A quantum dot of 23 unit cubes in four layers

Layer 1:
· · · · ·
· · · · ·
· A · · ·
· B · · ·
· · · · ·

Layer 2:
· · C · ·
D · E · ·
F · · · ·
G H I J ·
· · · · ·

Layer 3:
· · · · ·
· · K · ·
· · L · ·
M N O P Q
· · R S ·

Layer 4:
· · · · ·
· · · · ·
· · T · ·
· U V W ·
· · · · ·

Layers are stacked along z, with x to the right and y up the page. Bound the lowest eigenvalue λ of the continuum −∇² in the union of A to W, with ψ = 0 on its surface. Which shared faces matter most to the lower bound?

Bounds are rounded outwards (lower ones down, upper ones up). Gaps and losses come from the printed bounds.

Enlarging the dot lowers λ, so the enclosing 5×5×4 box gives λ ≥ π²(1/25 + 1/25 + 1/16) ≥ 1.406. The ball of the same volume 23, with a radius just under 1.7642, lies lower too (Faber–Krahn), so λ ≥ π²/1.7642² ≥ 3.171. Along a wall-to-wall chord of length ℓ, the kinetic energy is at least π²/ℓ² per unit probability. Summed over the axis-parallel chords through a point, 1/ℓ² is 1/25 + 1/16 + 1/9 = 769/3600 in O; 1/25 + 1/9 + 1/4 = 361/900 in P; 1/16 + 1/9 + 1/4 = 61/144 in G; 1/9 + 1/9 + 1/4 = 17/36 in V; 1/25 + 1/16 + 1 = 441/400 in N; 1/16 + 1/16 + 1 = 9/8 in H; and no less in A, B, C, D, E, F, I, J, K, L, M, Q, R, S, T, U and W. So λ ≥ 769π²/3600 ≥ 2.108.

A plane section, which costs at least its own lowest level (certified separately), can replace two of the chords. Each cube then pays for its section and for the chord normal to it.

normal | sections and their lower bounds | a cheapest cube | λ ≥
x | CEIKLORTV 4.13; JPSW 8.10; ABHNU 9.31; DFGM 9.35; Q 19.73 | O: 4.13 + π²/25 | 4.52
y | BGHIJMNOPQUVW 1.83; EK, LT, RS 12.33; A, C, D, F 19.73 | O: 1.83 + π²/16 | 2.44
z | KLMNOPQRS 4.14; TUVW 8.10; DFGHIJ 9.15; AB, CE 12.33 | N: 4.14 + π²/16 | 4.75

The inscribed 3×1×3 box HIJNOPUVW gives λ ≤ 11π²/9 ≤ 12.07. A better trial state mixes the normalized ground states of four boxes, each extended by zero: u₁ on HIJNOPUVW (3×1×3, level 12.07), u₂ on LOTV (1×2×2, level 14.81), u₃ on OPRS (2×2×1, level 14.81) and u₄ on KLOR (1×4×1, level 20.36). Where they overlap, (∫uᵢuⱼ, ∫∇uᵢ·∇uⱼ) is (0.348, 1.63) for u₁u₂ and u₁u₃; (0.297, 0.836) for u₁u₄; (0.114, 0.283) for u₂u₃; (0.509, 6.60) for u₂u₄; (0.360, 4.67) for u₃u₄. These are rounded to the safe side, and ψ = 10u₁ + 5u₂ + 5u₃ + u₄ has ∫ψ² ≥ 240.93 and ∫|∇ψ|² ≤ 2437.43, so λ ≤ 10.12.

Hersch's method gives each shared face its own number p, and adds p∫ψ² over that face to the energy on one side and −p∫ψ² on the other, which changes nothing in total. Each cube then separates into intervals with these Robin coefficients at their ends (∞ at walls), and λ is at least the lowest cube's level. The table gives each interval's two coefficients and its ground state, with rounded constants and coordinates measured within the cube, and adds up the exact levels, each rounded down.

cube | x ends: ground state | y | z | level ≥
A | (∞, ∞): sin(πx) | (−3.4, ∞): sinh(3.39(1−y)) | (∞, ∞): sin(πz) | 9.86 − 11.51 + 9.86 = 8.21
B | (∞, ∞): sin(πx) | (∞, 3.4): sin(2.51y) | (∞, −2.9): sinh(2.88z) | 9.86 + 6.28 − 8.31 = 7.83
C | (∞, ∞): sin(πx) | (−3.4, ∞): sinh(3.39(1−y)) | (∞, ∞): sin(πz) | 9.86 − 11.51 + 9.86 = 8.21
D | (∞, ∞): sin(πx) | (−3.4, ∞): sinh(3.39(1−y)) | (∞, ∞): sin(πz) | 9.86 − 11.51 + 9.86 = 8.21
E | (∞, ∞): sin(πx) | (∞, 3.4): sin(2.51y) | (∞, −2.9): sinh(2.88z) | 9.86 + 6.28 − 8.31 = 7.83
F | (∞, ∞): sin(πx) | (−3.4, 3.4): exp(−3.4y) | (∞, ∞): sin(πz) | 9.86 − 11.56 + 9.86 = 8.16
G | (∞, −1.3): sinh(0.978x) | (∞, 3.4): sin(2.51y) | (∞, 0): sin(πz/2) | −0.96 + 6.28 + 2.46 = 7.78
H | (1.3, −1.1): sinh(1.08x + 1.2) | (∞, ∞): sin(πy) | (2.9, −1.1): sinh(0.942z + 0.34) | −1.16 + 9.86 − 0.89 = 7.81
I | (1.1, 0.4): cos(1.12x − 0.78) | (∞, ∞): sin(πy) | (∞, −1.9): sinh(1.80z) | 1.25 + 9.86 − 3.24 = 7.87
J | (−0.4, ∞): sin(1.26(1−x)) | (∞, ∞): sin(πy) | (∞, −2): sinh(1.92z) | 1.59 + 9.86 − 3.67 = 7.78
K | (∞, ∞): sin(πx) | (−2.8, ∞): sinh(2.78(1−y)) | (2.9, ∞): sin(2.44(1−z)) | 9.86 − 7.72 + 5.96 = 8.10
L | (∞, ∞): sin(πx) | (−2.4, 2.8): sinh(2.40(1−y) + 1.3) | (∞, 0.6): sin(1.88z) | 9.86 − 5.75 + 3.53 = 7.64
M | (∞, −2.2): sinh(2.14x) | (∞, ∞): sin(πy) | (0, ∞): cos(πz/2) | −4.58 + 9.86 + 2.46 = 7.74
N | (2.2, −1.9): sinh(1.89x + 1.3) | (∞, ∞): sin(πy) | (1.1, 0.7): cos(1.24z − 0.73) | −3.59 + 9.86 + 1.53 = 7.80
O | (1.9, 0.9): cos(1.46x − 0.91) | (2.3, 2.4): cos(1.82y − 0.90) | (1.9, 0.9): cos(1.46z − 0.91) | 2.14 + 3.32 + 2.14 = 7.60
P | (−0.9, 3.4): sinh(0.555(1−x) + 0.16) | (2, ∞): sin(2.29(1−y)) | (2, 1.5): cos(1.63z − 0.89) | −0.31 + 5.23 + 2.65 = 7.57
Q | (−3.4, ∞): sinh(3.39(1−x)) | (∞, ∞): sin(πy) | (∞, ∞): sin(πz) | −11.51 + 9.86 + 9.86 = 8.21
R | (∞, 0.3): sin(1.74x) | (∞, −2.3): sinh(2.25y) | (∞, ∞): sin(πz) | 3.03 − 5.06 + 9.86 = 7.83
S | (−0.3, ∞): sin(1.35(1−x)) | (∞, −2): sinh(1.92y) | (∞, ∞): sin(πz) | 1.82 − 3.67 + 9.86 = 8.01
T | (∞, ∞): sin(πx) | (−1.9, ∞): sinh(1.80(1−y)) | (−0.6, ∞): sin(1.05(1−z)) | 9.86 − 3.24 + 1.10 = 7.72
U | (∞, −1.8): sinh(1.68x) | (∞, ∞): sin(πy) | (−0.7, ∞): sin(0.921(1−z)) | −2.82 + 9.86 + 0.84 = 7.88
V | (1.8, 1.1): cos(1.51x − 0.87) | (∞, 1.9): sin(2.27y) | (−0.9, ∞): sin(0.542(1−z)) | 2.26 + 5.14 + 0.29 = 7.69
W | (−1.1, ∞): sinh(0.553(1−x)) | (∞, ∞): sin(πy) | (−1.5, ∞): sinh(1.29(1−z)) | −0.31 + 9.86 − 1.66 = 7.89

Hence λ ≥ 7.57, set by P, which beats the planes' 4.75. Subdividing tightens this. Each row below uses the optimal p on its grid for the lower bound, and Rayleigh–Ritz with piecewise triquadratic functions for the upper one. Graded parts grow as 1:3:5 from both ends.

parts per side | numbers p | functions | lower | upper | gap/upper | time
1 | 29 | 59 | 7.69 | 8.91 | 14% | 8 ms
2 equal | 392 | 903 | 7.86 | 8.76 | 10% | 50 ms
4 equal | 3776 | 9359 | 8.21 | 8.67 | 5.3% | 0.6 s
4 graded | 3776 | 9359 | 8.33 | 8.64 | 3.6% | 0.6 s
6 graded | 13464 | 34199 | 8.45 | 8.62 | 2.0% | 7.2 s

The undivided cubes give 7.692 with optimal p. Here one face at a time is held at p = 0, a plain Neumann cut, and the others are re-optimized.

face | size of its best p | λ ≥ | loss
L–O | 2.37 | 6.748 | 0.944
O–R | 2.35 | 6.755 | 0.937
I–O | 1.96 | 7.019 | 0.673
N–O | 1.95 | 7.029 | 0.663
P–S | 2.05 | 7.129 | 0.563
T–V | 1.95 | 7.299 | 0.393
O–V | 0.95 | 7.299 | 0.393
O–P | 0.87 | 7.332 | 0.360
J–P | 1.98 | 7.407 | 0.285
P–W | 1.47 | 7.472 | 0.220
U–V | 1.84 | 7.502 | 0.190
P–Q | 3.48 | 7.502 | 0.190
V–W | 1.20 | 7.567 | 0.125
H–N | 1.16 | 7.656 | 0.036

No other face costs more than the last row. The largest p, 3.48 at A–B (tied with three others), isn't the most needed: its two cubes hold <0.1% of the best trial state, and those of L–O hold 47%.